Hydrogen at the focus of a hard spheroid

Let r₁ and r₂ be the distances from z = −0.5 and z = 0.5 on the axis. An electron is kept to r₁ + r₂ < 3, with ψ = 0 on the boundary and H = −½∇² − 1/r₂, in atomic units. Enclose E, the lowest level with L_z = 1, in the 3D continuum.

Bounds are rounded outwards (lower ones down, upper ones up), as are the least and greatest ratios before they are added. Gaps come from the printed numbers.

Removing the wall gives E ≥ −1/8. The ball of radius 1 about the nucleus fits inside, so a local-energy bound in it gives E ≤ 8.224. The ball of radius 2 contains the cavity, so a local-energy bound in it gives E ≥ 1.5760.

With ξ, η = (r₁ ± r₂) and ψ = (x + iy) f(ξ)g(η), 2r₁r₂(H − ε)ψ/ψ = α(ξ) + β(η), where
  αf = (1 − ξ²)f″ − 4ξf′ − (½εξ² + ξ)f,
  βg = (η² − 1)g″ + 4ηg′ + (½εη² − η)g.
For positive f and g that vanish at the wall, min α + min β ≥ 0 proves E ≥ ε, and max α + max β ≤ 0 proves E ≤ ε, since (H − ε)ψ/ψ then has one sign (Barta). Put ξ = 1 + 2t in f and η = 1 − 2t in g, with derivatives in t from now on. When a quotient's numerator and denominator are expanded in t^j(1 − t)^(n − j), it is a weighted mean of the ratios of their coefficients.

At ε = 3.6:
  αf = −(t + t²)f″ − (2 + 4t)f′ − (2.8 + 9.2t + 7.2t²)f, and a finite α needs f″(1) = −3f′(1),
  f = (1 − t)(14 − 4t − 7t² + 3t³) = 14 − 18t − 3t² + 10t³ − 3t⁴,
  α = (−3.2 + 8.4t − 8.4t² + 0.8t³ + 22.8t⁴ − 21.6t⁵)/(14 − 4t − 7t² + 3t³),
  with ratios −3.2/14 ≈ −0.229, −7.6/66 ≈ −0.115, −6.8/117 ≈ −0.058, −6/98 ≈ −0.061, 16.8/39 ≈ 0.431, −1.2/6 ≈ −0.200.
  βg = −(t − t²)g″ − (2 − 4t)g′ + (0.8 − 5.2t + 7.2t²)g,
  g = 13 + 3t − 10t² + t³ + t⁴,
  β = (4.4 + 6.8t − 42t² + 72.4t³ − 48.4t⁴ + 2t⁵ + 7.2t⁶)/(13 + 3t − 10t² + t³ + t⁴),
  with ratios 4.4/13 ≈ 0.338, 33.2/81 ≈ 0.410, 58/200 ≈ 0.290, 60.4/251 ≈ 0.241, 50.8/169 ≈ 0.301, 14.8/58 ≈ 0.255, 2.4/8 ≈ 0.300.
Since −0.23 + 0.24 > 0, E ≥ 3.6.

At ε = 3.9:
  αf = −(t + t²)f″ − (2 + 4t)f′ − (2.95 + 9.8t + 7.8t²)f,
  f = (1 − t)(18 − 3t − 13t² + 7t³ − t⁴) = 18 − 21t − 10t² + 20t³ − 8t⁴ + t⁵,
  α = (−11.1 + 18.45t − 26.65t² − 23.85t³ + 75.75t⁴ − 44.8t⁵ + 7.8t⁶)/(18 − 3t − 13t² + 7t³ − t⁴),
  with ratios −11.1/18 ≈ −0.6167, −48.15/105 ≈ −0.4586, −100.9/242 ≈ −0.4169, −167.95/285 ≈ −0.5893, −137.7/182 ≈ −0.7566, −45.8/60 ≈ −0.7633, −4.4/8 ≈ −0.5500.
  βg = −(t − t²)g″ − (2 − 4t)g′ + (0.95 − 5.8t + 7.8t²)g,
  g = 8 + 3t − 7t² + t⁴,
  β = (1.6 + 10.45t − 31.65t² + 44t³ − 25.65t⁴ − 5.8t⁵ + 7.8t⁶)/(8 + 3t − 7t² + t⁴),
  with ratios 1.6/8 ≈ 0.2000, 20.05/51 ≈ 0.3931, 44.6/128 ≈ 0.3484, 53.9/162 ≈ 0.3327, 44.95/109 ≈ 0.4124, 10.15/37 ≈ 0.2743, 0.75/5 ≈ 0.1500.
Since −0.416 + 0.413 < 0, E ≤ 3.9.

Polynomials fitted to flatten α and β do better, and are checked exactly. Numerical solutions guide the fits and each ε. The ranges are taken at ε ≈ E, and gaps are relative to the rise 3.88 above the free level.
degree | range of α | range of β | lower | upper | relative gap | seconds
2 | 3.8 | 0.35 | 3.3 | 6.3 | 0.77 | 0.09
3 | 1.6 | 0.076 | 3.2 | 5.3 | 0.54 | 0.2
4 | 0.10 | 0.0095 | 3.715 | 3.793 | 0.020 | 0.1
6 | 0.0015 | 1.2e-4 | 3.7539 | 3.7551 | 3.1e-4 | 0.1
8 | 1.3e-5 | 8.2e-7 | 3.7544841 | 3.7544939 | 2.5e-6 | 0.1
11 | 7.9e-9 | 1.4e-10 | 3.7544890148 | 3.7544890203 | 1.4e-9 | 0.2
α and β approach the separation constants −0.3188 and 0.3188 (uncertified).

Scaling the wall and both foci together:
focus's z | lower | upper
0.35 | 8.40114 | 8.40115
0.45 | 4.78516 | 4.78517
0.5 | 3.75448 | 3.75449
0.7 | 1.66332 | 1.66333